The size of the ground state of the Hellmann pseudopotential, from energies alone

In the continuum in three dimensions, H = −½∇² + V(r) in atomic units, with V(r) = −1/r + 20e^(−r)/r. Without its wavefunction, bound the ground state's kinetic energy ⟨T⟩, ⟨r²⟩, ⟨1/r⟩, the probability P of r < 8, and the polarizability α, defined by the second-order shift −½αF² under a potential Fz. Each gap is relative to the middle of its interval.

Bounds are rounded outwards (lower ones down, upper ones up), and the least transition energy Δ is rounded down. Gaps and other percentages come from the printed numbers.

Validated node counts give −0.10150476 < E < −0.10150475 for the ground state, and put the lowest p level above −0.07996768. So every dipole transition costs at least Δ = 0.021537. The Thomas–Reiche–Kuhn sum Σ(Eₙ − E)|⟨n|z|0⟩|² = 0.5 then gives ⟨r²⟩ ≤ 1.5/Δ ≤ 69.648 and ⟨T⟩ ≥ 3Δ/4 ≥ 0.016152 (Bertlmann–Martin).

For any f, the ground-state energy E(δ) of H + δf is concave in δ, with slope ⟨f⟩ at 0. So ⟨f⟩ lies between (E(δ) − E)/δ and (E − E(−δ))/δ, which need only lower bounds on E(±δ) and the upper bound on E. A numerical wavefunction was used to choose the size of δ, but any δ gives valid bounds.

For f = T, which changes the mass:
δ | E(δ) above | lower | E(−δ) above | upper | gap
0.1 | −0.098940 | 0.0256 | −0.104283 | 0.0278 | 8.2%
0.02 | −0.10097574 | 0.02645 | −0.10204226 | 0.02688 | 1.6%
0.004 | −0.10139829 | 0.026615 | −0.10161157 | 0.026705 | 0.34%

For f = r², H − δf is unbounded below, which gives no upper bound:
δ | E(δ) above | lower
0.00005 | −0.0983427 | 63.2
0.00001 | −0.10085913 | 64.56
0.000002 | −0.10137505 | 64.850

For f = 1/r:
δ | E(δ) above | lower | E(−δ) above | upper | gap
0.02 | −0.0985710 | 0.1466 | −0.1044632 | 0.1480 | 0.95%
0.004 | −0.10091602 | 0.14718 | −0.10209448 | 0.14744 | 0.18%
0.0008 | −0.10138693 | 0.147275 | −0.10162263 | 0.147350 | 0.051%

For P, f is 1 inside r = 8 and 0 outside:
δ | E(δ) above | lower | E(−δ) above | upper | gap
0.005 | −0.0985173 | 0.597 | −0.1046125 | 0.622 | 4.1%
0.001 | −0.10089740 | 0.6073 | −0.10211693 | 0.6122 | 0.80%
0.0002 | −0.10138290 | 0.6092 | −0.10162681 | 0.6103 | 0.18%

From ⟨T⟩ ≤ 0.026705, Heisenberg's inequality gives ⟨r²⟩ ≥ 1.125/⟨T⟩ ≥ 42.126, and its Coulomb version gives ⟨1/r⟩ ≤ √(⟨T⟩/0.5) ≤ 0.23111. The first is exact for a Gaussian and the second for an exponential. At the uncertified true values, ⟨T⟩ ≈ 0.026661, ⟨r²⟩ ≈ 64.928 and ⟨1/r⟩ ≈ 0.14731, these two inequalities miss by 35% and 57%, while the sum rule misses ⟨r²⟩ by 7.3% and ⟨T⟩ by 39%.

Altogether 64.85 ≤ ⟨r²⟩ ≤ 69.648. Since α = 2Σ|⟨n|z|0⟩|²/(Eₙ − E), Cauchy–Schwarz with the sum rule gives α ≥ ⟨r²⟩²/2.25 ≥ 1869 (Kirkwood), and replacing each denominator by Δ gives α ≤ 2⟨r²⟩/(3Δ) ≤ 2156.

The same steps for other parameters, each with its own small δ:
- V = −1/r + 5e^(−r)/r has Δ = 0.043987 and 0.03299 ≤ ⟨T⟩ ≤ 0.04104, so 27.41 ≤ ⟨r²⟩ ≤ 34.11, which miss the uncertified 33.368 by 18% and 2.2%. Concavity gives ⟨r²⟩ ≥ 33.29, so 492 ≤ α ≤ 517.
- V = −1/r + 5e^(−2r)/r has Δ = 0.10314 and 0.07735 ≤ ⟨T⟩ ≤ 0.09018, so 12.47 ≤ ⟨r²⟩ ≤ 14.55, which miss the uncertified 14.080 by 11% and 3.3%. Concavity gives ⟨r²⟩ ≥ 14.03, so 87.4 ≤ α ≤ 94.1.
- V = −1/r + 20e^(−0.1r)/r has Δ = 0.00036725 and 0.0002754 ≤ ⟨T⟩ ≤ 0.001263, so 890.7 ≤ ⟨r²⟩ ≤ 4085, which miss the uncertified 3122.3 by 71% and 31%. Concavity gives ⟨r²⟩ ≥ 3121, so 4329173 ≤ α ≤ 7415476.
- V = −1/r + 20e^(−0.5r)/r has Δ = 0.0069091 and 0.005181 ≤ ⟨T⟩ ≤ 0.01123, so 100.1 ≤ ⟨r²⟩ ≤ 217.2, which miss the uncertified 189.52 by 47% and 15%. Concavity gives ⟨r²⟩ ≥ 189.3, so 15926 ≤ α ≤ 20958.
- V = −1/r + 20e^(−2r)/r has Δ = 0.057775 and 0.04333 ≤ ⟨T⟩ ≤ 0.05915, so 19.01 ≤ ⟨r²⟩ ≤ 25.97, which miss the uncertified 25.237 by 25% and 2.9%. Concavity gives ⟨r²⟩ ≥ 25.20, so 282 ≤ α ≤ 300.